Sturmian bounds for H₆⁵⁺ as a piece of the face-centred cubic lattice

Nuclei 1–6, each of charge 1, are fixed at (0,1,1), (1,0,1), (1,1,0), (2,2,0), (2,3,1) and (3,2,1), in units of 2/√2. An electron in ℝ³, at distances r₁, …, r₆ from them, has H = −½Δ − 1/r₁ − … − 1/r₆ in atomic units. We enclose its ground energy E.

Bounds are rounded outwards (lower ones down, upper ones up), and the ratios Mv/v up for E's lower bound and down for its upper one. Gaps and percentages of −E come from the printed bounds.

The point group C₂v makes the sites within {1,2,5,6} and {3,4} equivalent. The table gives the distances Rᵢⱼ, the potential of the other charges Zⱼ, and ⟨H⟩ (rounded up) in each nucleus's own 1s orbital. Distances, overlaps and matrices are shown rounded, but used unrounded.
site | to 1 | to 2 | to 3 | to 4 | to 5 | to 6 | Σ Zⱼ/Rᵢⱼ | 1s energy
1 | 0 | 2 | 2 | 3.46 | 4 | 4.47 | 1.76 | −2.20
3 | 2 | 2 | 0 | 2 | 3.46 | 3.46 | 2.08 | −2.49
Site 3 gives E ≤ −2.49, and merging all 6 units of charge gives E ≥ −18.

In the inner product of −½Δ + k²/2, k/rᵢ = Σₙ Pᵢₙ/n, where Pᵢₙ projects on the n² Sturmians of shell n about site i (hydrogen orbitals, all with exponent k). So H ≥ −k²/2 exactly when K = Σ ZᵢPᵢₙ/n is at most k (Birman–Schwinger). Past shell N, replacing 1/n by 1/(N+1) raises K and gives a lower bound on E, while replacing it by 0 gives an upper bound. As Σₙ Pᵢₙ = 1, either leaves a finite matrix.

For N = 1, K ≤ 3 + ½Σ ZᵢPᵢ₁, and that sum's nonzero eigenvalues are those of Mᵢⱼ = S(Rᵢⱼ)Zⱼ, with the overlap S(R) = (1+kR)e^(−kR). For a positive v, the top one lies between the least and greatest (Mv)ᵢ/vᵢ (Collatz–Wielandt). At k = 3.55, S(2) = 0.0067 and the rest are under 0.0005. With v = 1 the greatest ratio is 1.021. So K ≤ 3 + 1.021/2 ≤ 3.55, and E ≥ −6.30125.
For the upper bound, K ≥ Σ ZᵢPᵢ₁. At k = 1.5, S(2) = 0.199, S(3.46) = 0.034, S(4) = 0.017 and S(4.47) = 0.0094. Here are M, with its columns summed over equivalent sites, and a v:
M | 1,2,5,6 | 3,4 | v | Mv/v
1 | 1.226 | 0.233 | 2 | 1.576
3 | 0.467 | 1.199 | 3 | 1.510
So K reaches 1.510 ≥ 1.5, and E ≤ −1.125.

More shells, with k tuned, give these bounds in interval arithmetic. Only functions invariant under C₂v are needed, as the ground state is positive.
N | functions | tail 6/(N+1) | lower | upper | gap/(−E) | time
1 | 2 | 3 | −6.16 | −1.15 | 182% | 20 ms
2 | 9 | 2 | −3.73 | −1.70 | 74% | 10 ms
3 | 24 | 3/2 | −3.05 | −2.16 | 32% | 10 ms
4 | 50 | 6/5 | −2.86 | −2.49 | 13% | 20 ms
6 | 147 | 6/7 | −2.779 | −2.714 | 2.4% | 40 ms
8 | 324 | 2/3 | −2.768 | −2.746 | 0.80% | 90 ms
12 | 1014 | 6/13 | −2.7622 | −2.7552 | 0.25% | 1.2 s
15 | 1920 | 3/8 | −2.7610 | −2.7573 | 0.13% | 4.5 s
From N = 8 to 15 the gap falls like N^−2.8. The upper bound passes site 3's −2.49 by N = 6. An uncertified Ritz calculation in 294 Gaussians gives −2.7596.

A cut only misprices the weight beyond it. Here, uncertified, are the N = 15 trial state's weights ⟨Pᵢₙ⟩ in percent, the Gaussians' ⟨1/rᵢ⟩ = −∂E/∂Zᵢ, and the same derivative of the N = 2 lower bound.
site | n=1 | 2 | 3 | 4 | 5 | n>5 | ⟨1/rᵢ⟩ | at N=2
1 | 5.9 | 13.6 | 23.7 | 23.6 | 15.7 | 17.5 | 0.459 | 1.03
3 | 26.7 | 28.3 | 21.7 | 14.2 | 5.8 | 3.3 | 0.760 | 1.25
So ⟨−½Δ⟩ ≈ −2.760 + 4×0.459 + 2×0.760 ≈ 0.60. Cutting only some sites from 8 shells to 2 drops the lower bound from −2.768 to −3.433 for {1,2,5,6} (24% of −E) and −2.878 for {3,4} (4.0%).

Changing the charge of {1,2,5,6}, at N = 8:
charge | E
0.25 | [−1.4957, −1.4861]
0.5 | [−1.901, −1.887]
0.75 | [−2.322, −2.305]
1 | [−2.768, −2.746]
1.25 | [−3.254, −3.214]
1.5 | [−3.805, −3.718]
E is concave in it, with slope −4⟨1/r₁⟩. So the chords from 1 to 0.75 and 1.25 prove 0.42 ≤ ⟨1/r₁⟩ ≤ 0.508.